A spin-6 Bose gas with collision energies 7, 0, 1, 1, 0, 3, 7: bounds for all particle numbers

N bosons of spin f = 6 share one spatial mode, so each has 13 states. With n_F the number of pairs of total spin F = 0, 2, 4, 6, 8, 10, 12,
H = 7 n₀ + n₄ + n₆ + 3 n₁₀ + 7 n₁₂.
Bound the ground-state energy E_N for every N, and the energy per pair e = lim 2E_N/N².

Bounds are rounded outwards (lower ones down, upper ones up), and the certificate's constant and x_F terms down. Gaps and percentages come from the printed numbers, and pair fractions are rounded to sum to 1.

The energy per pair is linear in the fractions x_F of pairs with each F, and any condensate bounds it from above. In one Zeeman state the x_F are squared Clebsch–Gordan coefficients, and the energies are about 7 for |6⟩, 5.087 for |5⟩, 3.625 for |4⟩, 3.377 for |3⟩, 3.209 for |2⟩, 2.974 for |1⟩ and 3.458 for |0⟩. The lowest has x = (0, 21/143, 280/2431, 420/3553, 360/2717, 16170/96577, 2376/7429). Among all superpositions of two Zeeman states, the following have the two lowest interior minima. The state √p |4⟩ + √(1 − p) |−3⟩ has at most (1584/437) p² + 3.3770 (1 − p)² + 2.2879 p(1 − p), which is at most 2.320 at p = 0.474. The state √p |5⟩ + √(1 − p) |−4⟩ has at most (117/23) p² + (1584/437) (1 − p)² + 0.9394 p(1 − p), which is at most 2.344 at p = 0.406. Varying all 13 amplitudes gives e ≤ 2.193, with x ≈ (0.0011, 0.1535, 0.0002, 0.1059, 0.3163, 0.2205, 0.2025).

For k = 1, …, 12, the rank-k multipole's square, N + 2 Σ R_k(F) n_F with the 6j symbol R_k(F) = 13{6 6 F; 6 6 k}, isn't negative. So G_k = Σ R_k(F) x_F ≥ −1/(N − 1), which tends to 0. Minimizing over the x_F under such conditions bounds e from below. Start from e ≥ 0 at x₂ = 1, and each time impose the violated one that gains most. Only the closest runners-up are named, and bounds come from the unrounded minima.
1. G₁ = (−42 x₀ − 39 x₂ − 32 x₄ − 21 x₆ − 6 x₈ + 13 x₁₀ + 36 x₁₂)/42 is −13/14 there. Imposing G₁ ≥ 0 gives e ≥ 0.947, at x₈ = 13/19 and x₁₀ = 6/19. In its place, G₆ (which was −0.14) would give 0.269, G₅ (which was −0.11) would give 0.199 and G₃ (which was −0.60) would give no gain.
2. G₂ = (770 x₀ + 609 x₂ + 280 x₄ − 105 x₆ − 370 x₈ − 275 x₁₀ + 484 x₁₂)/770 is −34/77 there. Imposing G₂ ≥ 0 gives e ≥ 1.826, at x₂ = 124/825, x₈ = 136/231 and x₁₂ = 137/525. In its place, G₆ (which was −0.098) would give 1.204, G₅ (which was −0.016) would give 1.009 and G₃ (which was −0.0065) would give 0.948.
3. G₆ = (14212 x₀ − 1938 x₂ − 3800 x₄ + 5253 x₆ − 4710 x₈ + 5797 x₁₀ + 484 x₁₂)/14212 is −0.207 there. Imposing G₆ ≥ 0 gives e ≥ 2.078, at x₂ ≈ 0.206, x₈ ≈ 0.318, x₁₀ ≈ 0.314 and x₁₂ ≈ 0.162. In its place, G₅ (which was −0.097) would give 2.004.
4. G₃ = (−308 x₀ − 184 x₂ + 19 x₄ + 140 x₆ + 58 x₈ − 132 x₁₀ + 121 x₁₂)/308 is −0.134 there. Imposing G₃ ≥ 0 gives e ≥ 2.155, at x₂ ≈ 0.1551, x₆ ≈ 0.0966, x₈ ≈ 0.3307, x₁₀ ≈ 0.2162 and x₁₂ ≈ 0.2014. In its place, G₁₀ (which was −0.031) would give 2.119.
5. G₅ = (−5236 x₀ − 578 x₂ + 2320 x₄ − 903 x₆ − 930 x₈ + 1749 x₁₀ + 484 x₁₂)/5236 is −0.00168 there. Imposing G₅ ≥ 0 gives e ≥ 2.157, at x₂ ≈ 0.154, x₄ ≈ 0.002, x₆ ≈ 0.096, x₈ ≈ 0.330, x₁₀ ≈ 0.217 and x₁₂ ≈ 0.201.
All 12 now hold. As Σ x_F = 1,
7 x₀ + x₄ + x₆ + 3 x₁₀ + 7 x₁₂ ≥ 2.1573 + 3.189 G₁ + 2.338 G₂ + 1.472 G₆ + 1.104 G₃ + 1.685 G₅ + 7.0107 x₀,
so for every N, 2.1573 N(N − 1) − 9.788 N ≤ 2E_N ≤ 2.193 N(N − 1). This certificate is rounded.

Unrounded, the best condensate has, for k ≤ 8, G₁ ≈ 0, G₂ ≈ 0.0047, G₃ ≈ 0, G₄ ≈ 0.17, G₅ ≈ 0, G₆ ≈ 0.011, G₇ ≈ 0.13, G₈ ≈ 0.039. With its energy rounded up to 2.193, the excess of 0.0357 over 2.1573 comes from the certificate's terms (multiplier times value in the unrounded state), led by 1.472·0.0112 for G₆ (46%), 2.338·0.00467 for G₂ (31%) and 7.0107·0.00105 for x₀ (21%). The other 2% is rounding.

Any q of the bosons have at least the q-particle ground energy, so that energy per pair also bounds e. It can be taken for the plain H, or after subtracting the best multiples of the G_k.
q | levels | e ≥, plain | e ≥, with G_k | gap | time
2 | 7 | 0.000 | 2.157 | 4.9% | 2 ms
3 | 25 | 0.238 | 2.157 | 4.9% | 0.2 s
4 | 86 | 0.401 | 2.157 | 4.9% | 0.4 s
6 | 676 | 1.205 | 2.157 | 4.9% | 2 s
Gaps are shares of 267/91 − 2.193, the gain over the mean pair energy. So 2.157 ≤ e ≤ 2.193. With the energy capped at that upper bound, the linear program proves that the optimal condensate has x₀ ≤ 0.005 and a spin per boson, √(42 G₁), of at most 0.67.

At finite N, the bounds on E_N are:
N | ≥ (same certificate) | ≥ (linear program at this N) | ≤ (diagonalization) | ≤ (condensate)
4 | −6.7 | 0.0 | 2.5 | 13.2
5 | −2.9 | 1.9 | 9.7 | 22.0
6 | 2.9 | 8.6 | 18.1 | 32.9
8 | 21.2 | 28.1 | 42.0 | 61.5
9 | 33.6 | 40.9 | 57.1 | 79.0